The order of the low levels of LiH₂³⁺ (line with spacings R and 5R/4, R = 1.25 bohr)

Two electrons move in the continuum around fixed nuclei: H(1), Li and H(2) lie on a line in that order, with spacings R and 5R/4, where R = 1.25. In atomic units Ĥ = h₁ + h₂ + 1/r₁₂, with h = −∇²/2 − 1/r_H(1) − 3/r_Li − 1/r_H(2). Energies omit the nuclear repulsion, 3/1.25 + 3/1.5625 + 1/2.8125 ≈ 4.676. The point group is C∞v, of whose rotations about the z axis only multiples of 45° are used to sort the states. Levels are numbered 1¹Σ⁺, 2¹Σ⁺, … in each sector. How much of their order can be proved?

Bounds are rounded outwards (lower ones down, upper ones up). Gaps come from the printed numbers.

The states of h below −0.63 are counted by the eigenvalues above 1 of its Birman–Schwinger kernel. Expanding that in 1950 Sturmians, with a bound on the rest, shows that eigenvalue number 31 is at most 0.939, so there are only 30: 10×σ + 6×π + 3×δ + φ. Gaussian orbitals |i⟩ approximate those, and 5×σ + 3×π + δ more allow for correlation. Bounds on their residuals prove h ≥ Σ eᵢ|i⟩⟨i| − 0.63(1 − P), where P projects on all 43. These are the main ones used below, with their radius about the centre of charge, their mean inverse distance from each kind of centre (which shows where they sit) and their e:

orbital | √⟨r²⟩ | ⟨1/r_H(1)⟩ | ⟨1/r_Li⟩ | ⟨1/r_H(2)⟩ | e
1σ | 0.583 | 0.81 | 3.00 | 0.64 | −5.946
2σ | 1.46 | 1.08 | 0.88 | 0.79 | −2.787
3σ | 1.73 | 0.76 | 0.93 | 0.87 | −2.417
1π | 1.51 | 0.62 | 0.88 | 0.53 | −2.231
4σ | 2.1 | 0.58 | 0.59 | 0.65 | −1.558
2π | 2.4 | 0.50 | 0.50 | 0.50 | −1.347
5σ | 3.0 | 0.47 | 0.49 | 0.44 | −1.269
1δ | 2.6 | 0.41 | 0.47 | 0.38 | −1.206
6σ | 3.5 | 0.39 | 0.47 | 0.36 | −1.140

Without repulsion a configuration has its bare energy, the sum of its e. A state with an electron outside P is only known to lie above −5.946 − 0.63 = −6.576, a ceiling on every bound from these orbitals. Bazley's projection restores part of the repulsion: by Cauchy–Schwarz, 1/r₁₂ is at least the operator that is (Q r₁₂ Q)⁻¹ on a set Q of configurations and 0 elsewhere, so that replacement lowers every level. Here Q holds all 1849 products, and the true Ĥ in the same space gives upper bounds (49 s). Each gap is relative to the level's distance below the one-electron ion at −5.945.

level | leading configuration (uncertified) | its bare energy | lower | upper | gap
1¹Σ⁺ | (1σ)² 96% | −5.946 − 5.946 = −11.892 | −10.296 | −10.161 | 3.2%
1³Σ⁺ | 1σ 2σ 97% | −5.946 − 2.787 = −8.733 | −8.007 | −7.995 | 0.59%
2¹Σ⁺ | 1σ 2σ 93% | −5.946 − 2.787 = −8.733 | −7.922 | −7.896 | 1.3%
2³Σ⁺ | 1σ 3σ 97% | −5.946 − 2.417 = −8.363 | −7.733 | −7.721 | 0.68%
3¹Σ⁺ | 1σ 3σ 89% | −5.946 − 2.417 = −8.363 | −7.611 | −7.559 | 3.2%
1³Π | 1σ 1π 95% | −5.946 − 2.231 = −8.177 | −7.466 | −7.453 | 0.86%
1¹Π | 1σ 1π 91% | −5.946 − 2.231 = −8.177 | −7.397 | −7.373 | 1.7%
3³Σ⁺ | 1σ 4σ 94% | −5.946 − 1.558 = −7.504 | −6.993 | −6.981 | 1.2%
4¹Σ⁺ | 1σ 4σ 91% | −5.946 − 1.558 = −7.504 | −6.984 | −6.970 | 1.4%
2³Π | 1σ 2π 93% | −5.946 − 1.347 = −7.293 | −6.840 | −6.830 | 1.1%
2¹Π | 1σ 2π 93% | −5.946 − 1.347 = −7.293 | −6.838 | −6.827 | 1.2%
4³Σ⁺ | 1σ 5σ 89% | −5.946 − 1.269 = −7.215 | −6.815 | −6.801 | 1.6%
5¹Σ⁺ | 1σ 5σ 82% | −5.946 − 1.269 = −7.215 | −6.793 | −6.772 | 2.5%
5³Σ⁺ | 1σ 6σ 89% | −5.946 − 1.140 = −7.086 | −6.738 | −6.725 | 1.7%
1³Δ | 1σ 1δ 91% | −5.946 − 1.206 = −7.152 | −6.737 | −6.727 | 1.3%
1¹Δ | 1σ 1δ 91% | −5.946 − 1.206 = −7.152 | −6.736 | −6.726 | 1.3%

The same calculation puts every other level at −6.705 or above, so exactly 5·1 + 3·2 + 5·3 + 3·6 = 44 states lie lower, counting each level's spin and spatial degeneracy. The proved order is 1¹Σ⁺ < 1³Σ⁺ < 2¹Σ⁺ < 2³Σ⁺ < 3¹Σ⁺ < 1³Π < 1¹Π < {3³Σ⁺, 4¹Σ⁺} < {2³Π, 2¹Π} < 4³Σ⁺ < 5¹Σ⁺ < {5³Σ⁺, 1³Δ, 1¹Δ}, with overlapping enclosures in braces.

Separate Temple–Lehmann bounds with correlated Gaussians narrow 1¹Σ⁺ to [−10.17174690, −10.17173998], 1³Σ⁺ to [−7.997411, −7.996977], 2¹Σ⁺ to [−7.89989, −7.89964] and 3¹Σ⁺ to [−7.57100, −7.57056].

Where one configuration makes up at least half of both a triplet and a singlet of the same symmetry, the best of these enclosures test Hund's rule. The means are those of the pure configuration in each spin:

configuration | levels | ⟨r₁₂⟩ | ⟨1/r₁₂⟩ | singlet − triplet | lower level
1σ 2σ | 1³Σ⁺, 2¹Σ⁺ | 1.51, 1.38 | 0.771, 0.925 | [0.097087, 0.097771] | triplet
1σ 3σ | 2³Σ⁺, 3¹Σ⁺ | 1.73, 1.69 | 0.663, 0.849 | [0.15000, 0.16244] | triplet
1σ 1π | 1³Π, 1¹Π | 1.54, 1.43 | 0.772, 0.916 | [0.056, 0.093] | triplet
1σ 4σ | 3³Σ⁺, 4¹Σ⁺ | 2.10, 2.09 | 0.555, 0.584 | [−0.003, 0.023] | undecided
1σ 2π | 2³Π, 2¹Π | 2.33, 2.33 | 0.498, 0.506 | [−0.008, 0.013] | undecided
1σ 5σ | 4³Σ⁺, 5¹Σ⁺ | 2.85, 2.82 | 0.449, 0.502 | [0.008, 0.043] | triplet
1σ 1δ | 1³Δ, 1¹Δ | 2.52, 2.52 | 0.462, 0.467 | [−0.009, 0.011] | undecided